Ground-state energy in 16 dimensions of matter with the Yukawa repulsion exp(−15r)/r

Identical classical particles lie in 16 dimensions at mean density 1, with the pair energy v(r) = exp(−15r)/r. Bound e₀, the infimum of the energy per particle e over all periodic configurations, with any cell and any number of particles in it.

Bounds are rounded outwards (lower ones down, upper ones up). Gaps come from the printed bounds, and shares of the slack are rounded so that they add up.

The potential is a mixture of Gaussians, v = ∫ exp(−τr²) dμ with dμ = exp(−56.25/τ) dτ/√(πτ). Each is positive and has a positive transform, so it contributes at least the larger of 0 and [(π/τ)⁸ − 1]/2. So split v at τ = π into the narrow part s and the wide part w, with ŵ(k) = ∫₀^π (π/τ)⁸ exp(−π²k²/τ) dμ. Poisson summation gives
e = b + ½ Σ n s(r) + ½ Σ m ŵ(k),
where n is the mean number of partners at distance r, m ≥ 0 is the Bragg intensity at |k| > 0 (1 for each reciprocal vector of a lattice), and transforms use exp(−2πik·x). Both sums are nonnegative, as in Onsager's argument, so e₀ ≥ b = [ŵ(0) − w(0)]/2 ≈ (0.000000001411 − 0.000000000866)/2, which rounds down to 0.000000000272.

Crystals, with both sums taken over all shells and their tails bounded:
crystal | first two r (n) | ½ Σ n s | first two k (m) | ½ Σ m ŵ | e, at most
Barnes–Wall | 1.682 (4320), 2.06 (61440) | 0.00000001427 | 1.682 (4320), 2.06 (61440) | 0.00000000028 | 0.00000001483
D₁₆⁺ | 1.414 (480), 2 (61920) | 0.00000010468 | 1.414 (480), 2 (61920) | 0.00000000049 | 0.00000010545
D₁₆ | 1.354 (480), 1.915 (29152) | 0.000000268316 | 1.044 (32), 1.477 (480) | 0.000000000898 | 0.00000026949
D₁₆* | 1.044 (32), 1.477 (480) | 0.00000245297 | 1.354 (480), 1.915 (29152) | 0.00000000083 | 0.00000245408
ℤ¹⁶ | 1 (32), 1.414 (480) | 0.000005004275 | 1 (32), 1.414 (480) | 0.000000001379 | 0.00000500593

The sums can't both be small. For any radial Schwartz function g, Σ n g(r) − Σ m ĝ(k) = ĝ(0) − g(0), so g ≤ s and ĝ ≥ −ŵ give Cohn and Kumar's bound e₀ ≥ b + [ĝ(0) − g(0)]/2. One shell, the same in r and k, satisfies this identity for every cubic in x = πr² times e⁻ˣ if x² − 15x + 45 = 0 and n = m = eˣ/((1/4)x − 1). The larger root is x = 10.85, so r = 1.8588 and n = 30199. A cubic can thus gain at most (30199/2)(3.866×10⁻¹³ + 1.437×10⁻¹⁴), which rounds up to 6.06×10⁻⁹. With x = πr² and y = πk², the transform takes x, x², x³ times e⁻ˣ to 8 − y, 72 − 18y + y², 720 − 270y + 30y² − y³ times e⁻ʸ. So
g = (8.56×10⁻⁹ + (9.86×10⁻¹⁰)x + (6.38×10⁻¹⁰)x² − (5.84×10⁻¹¹)x³) e⁻ˣ has
ĝ = (2.0336×10⁻⁸ + (3.298×10⁻⁹)y − (1.114×10⁻⁹)y² + (5.84×10⁻¹¹)y³) e⁻ʸ.
Interval arithmetic proves both inequalities for this pair, which gains 5.888×10⁻⁹: e₀ ≥ 0.0000000061.

Optimized polynomials, verified in the same way. Gaps are relative to the upper bound. The shells (uncertified) are the first with a weight over 0.001 in the relaxed optimum, the cheapest n, m ≥ 0 that obey Poisson's formula to that degree. No configuration need have them.
degree | r (n) | k (m) | lower bound | gap | seconds
3 | 1.859 (3.02×10⁴) | 1.859 (3.02×10⁴) | 0.00000000632 | 57% | 0.05
7 | 1.778 (1.29×10⁴), 2.381 (1.06×10⁶) | 1.778 (1.29×10⁴), 2.38 (1.06×10⁶) | 0.00000000956 | 36% | 0.06
11 | 1.753 (9825), 2.288 (4.75×10⁵) | 1.753 (9825), 2.288 (4.75×10⁵) | 0.00000001080 | 27% | 0.08
19 | 1.741 (8620), 2.243 (3.16×10⁵) | 1.741 (8620), 2.243 (3.16×10⁵) | 0.00000001139 | 23% | 0.1
31 | 1.739 (8437), 2.235 (292674) | 1.739 (8437), 2.235 (292674) | 0.00000001144 | 23% | 0.2
So 0.00000001144 ≤ e₀ ≤ 0.00000001483.

On the Barnes–Wall crystal, the slack n (s − g)/2 or m (ŵ + ĝ)/2 of the last g is shared as 26.7% at r = 1.682, 28.6% at r = 2.06, 7.0% at r = 2.378, 9.4% at k = 1.682, 19.1% at k = 2.06, 5.9% at k = 2.378 and 3.3% farther out.

With the g of degree 31, Σ n (s − g) is at most twice the gap of 3.39×10⁻⁹ in any configuration at least as good as the best crystal here. For r ≤ 1.4, s − g ≥ 4×10⁻¹⁰, so a particle averages at most 17 partners there, where an ideal gas has 51.